Sums of squares for the gap of a qutrit chain with a matrix-product ground state

On an infinite chain with the states |0⟩, |1⟩, |2⟩, Ω has amplitudes ⋯A(s₁)A(s₂)⋯, where
A(0) = [[1,1], [0,0]]
A(1) = [[0,0], [1,0]]
A(2) = [[2,0], [1,0]]
In H = Σhᵢ, each h projects 2 adjacent sites on the kernel of their density matrix in Ω. Bound the bulk gap Δ.

All bounds are rounded outwards (lower ones down, upper ones up). The percentage width comes from the printed bounds, as does the percentage after “at least”, which is rounded down.

The entries of A(s₁)A(s₂) give the 2-site states that occur in Ω:
(1,1): |00⟩ + |01⟩ + 3|02⟩ + 2|20⟩ + 4|22⟩
(1,2): |00⟩ + 2|20⟩
(2,1): |10⟩ + 2|12⟩ + |20⟩ + 2|22⟩
(2,2): |10⟩ + |20⟩
They span 4 of 9 dimensions. Products of length 2 span all 2×2 matrices and 3 sites have exactly 4 zero-energy states. So on any longer stretch those differ only by their end indices, and Ω is the infinite chain's only one. The range of h, split into the parts P that it does not mix, is the orthogonal complement, spanned by these orthogonal vectors (squared norms in brackets):
P₁: φ₁ = |11⟩ (1)
P₂: φ₂ = |21⟩ (1)
P₃: φ₃ = 2|00⟩ + |10⟩ − |20⟩ (6)
P₄: φ₄ = |01⟩ + |02⟩ + |12⟩ − |22⟩ (4); φ₅ = 5|01⟩ − 3|02⟩ − |12⟩ + |22⟩ (36)

The transfer map E(X) = ΣA(s)XA(s)ᵀ is [[5,1,1,1], [2,0,0,0], [2,0,0,0], [2,0,0,0]] on X₁₁,X₁₂,X₂₁,X₂₂. From (x + 1)x²(x − 6) = 0 its top eigenvalue is λ = 6, with left eigenvector L = [[6,1], [1,1]] and right R = [[3,1], [1,1]]. The next in modulus is −1, so the correlation length is 0.558.

Upper bound. Superpose, with phases zˣ = e^(ikx), the states in which site x has B in place of A, where B(0) = 2e₁₁ + 4e₁₂, B(1) = −e₁₁, B(2) = e₁₂ in matrix units eᵢⱼ. A term of H feels only the copies with B under it, and each φ contributes:
φ | N = ⟨φ|BA + zAB⟩ | tr(N†LNR)/‖φ‖²
φ₁ | −ze₂₁ | 3
φ₂ | (1−2z)e₁₁ − ze₂₁ | 105 − 78 cos k
φ₃ | 3e₁₁ + 3e₁₂ | 54
φ₄ | (9−z)e₁₁ − ze₁₂ | 747/2 − 108 cos k
φ₅ | (−1−5z)e₁₁ − ze₁₂ | 89/6 + (16/3) cos k
The sum 1651/3 − (542/3) cos k, over λ²tr(LR) = 756, is the energy per site: 731/756 at k = π. Less their component 53/63 along Ω, copies 0,1,2,3 sites apart overlap by 1.58, −0.544, 25/294, −25/1764, and the Fourier sum of all overlaps is the squared norm per site, 1627/567. So Δ ≤ 0.337. The single mode Σₓe^(ikx)(Oₓ − ⟨O⟩)Ω with O = |0⟩⟨0| and k = π gives 13/27. Optimizing B on 1, 2, 3, 4, 5 sites (8, 24, 72, 216, 648 parameters, 4 s) gives Δ ≤ 0.3348, 0.329688, 0.329648, 0.329648, 0.329648 at k = π.

A short certificate, checked exactly, is M = 0.4{h₁,h₂} + 0.6{h₂,h₃} + {h₁,h₃} + ΣᵢΣ_P aᵢ(P) Pᵢ ≥ 0, where h = ΣP:
P | a₁, a₂, a₃ | 1 − Σa
P₁ | 0.6, 0.2, 0.01 | 0.19
P₂ | 0.2, 0.6, 0.01 | 0.19
P₃ | 0, 0.6, 0.21 | 0.19
P₄ | 0.15, 0.4, 0.26 | 0.19
The anticommutators have total weight 1 at each distance up to 2, as in H², and farther terms commute and have products ≥ 0. So the translates of M add up to at most H² − 0.19H, and Δ ≥ 0.19.

Lower bounds. Let εₘ be the least nonzero level of m consecutive terms with open ends. Terms more than 1 apart commute, so their products are ≥ 0, and ‖h‖ ≤ 1. Squaring the block and adding its translates, as Knabe did, then gives Δ ≥ (mεₘ − 1)/(m − 1). Gosset and Mozgunov's weights j(m + 1 − j) on the terms give (35/32)(ε₅ − 1/7) at m = 5. More flexibly, a semidefinite program makes Σᵢⱼhᵢhⱼ/(m − |i − j|) − γΣhᵢ/m + Y⊗1 − 1⊗Y ≥ 0 on the block, where Y acts on the excited states of m − 1 terms, within each class of strings that they connect. Over all translates Y cancels and only distant products are missing, so H² ≥ γH and Δ ≥ γ.
m | largest matrix | εₘ ≥ | Knabe | Gosset–Mozgunov | unknowns in Y | γ | seconds
2 | 12 | 0.3914 | none | none | 6 | 0.242 | 0.04
3 | 36 | 0.3670 | 0.0505 | 0.0930 | 95 | 0.32903 | 0.09
4 | 108 | 0.3539 | 0.138 | 0.183 | 1010 | 0.329632 | 1
5 | 324 | 0.3470 | 0.183 | 0.223 | – | not run | 0.1

What mattered at m = 4. Each version of that inequality is limited by a worst block state (uncertified), whose products at distance 0, 1, … add up to about the best γ, in units of its energy. With Y = 0 it has 16, 34, 34, 16% of its energy on successive terms, whereas Y forces equal shares.
version | % of its energy in the leading parts of h | products by distance | γ
Y = 0 | P₄: 69, P₂: 21, P₃: 5, P₁: 5 | 1.000, −0.870, 0.015, ≈0 | 0.145
no products beyond distance 1 | P₄: 76, P₂: 20, P₃: 4, the rest: <1 | 1.000, −0.710 | 0.289
full | P₄: 68, P₂: 25, P₃: 6, P₁: 1 | 1.000, −0.687, 0.016, 0.0001 | 0.329632
The best trial state puts 1, 25, 6, 68% of its energy in P₁, P₂, P₃, P₄.

So 0.329632 ≤ Δ ≤ 0.329648, a width of 0.0049% of the upper bound. The level ε₅ exceeds Δ by at least 5.2%. A ring of 9 sites has gap 0.338 (uncertified), but these bounds are for the infinite chain.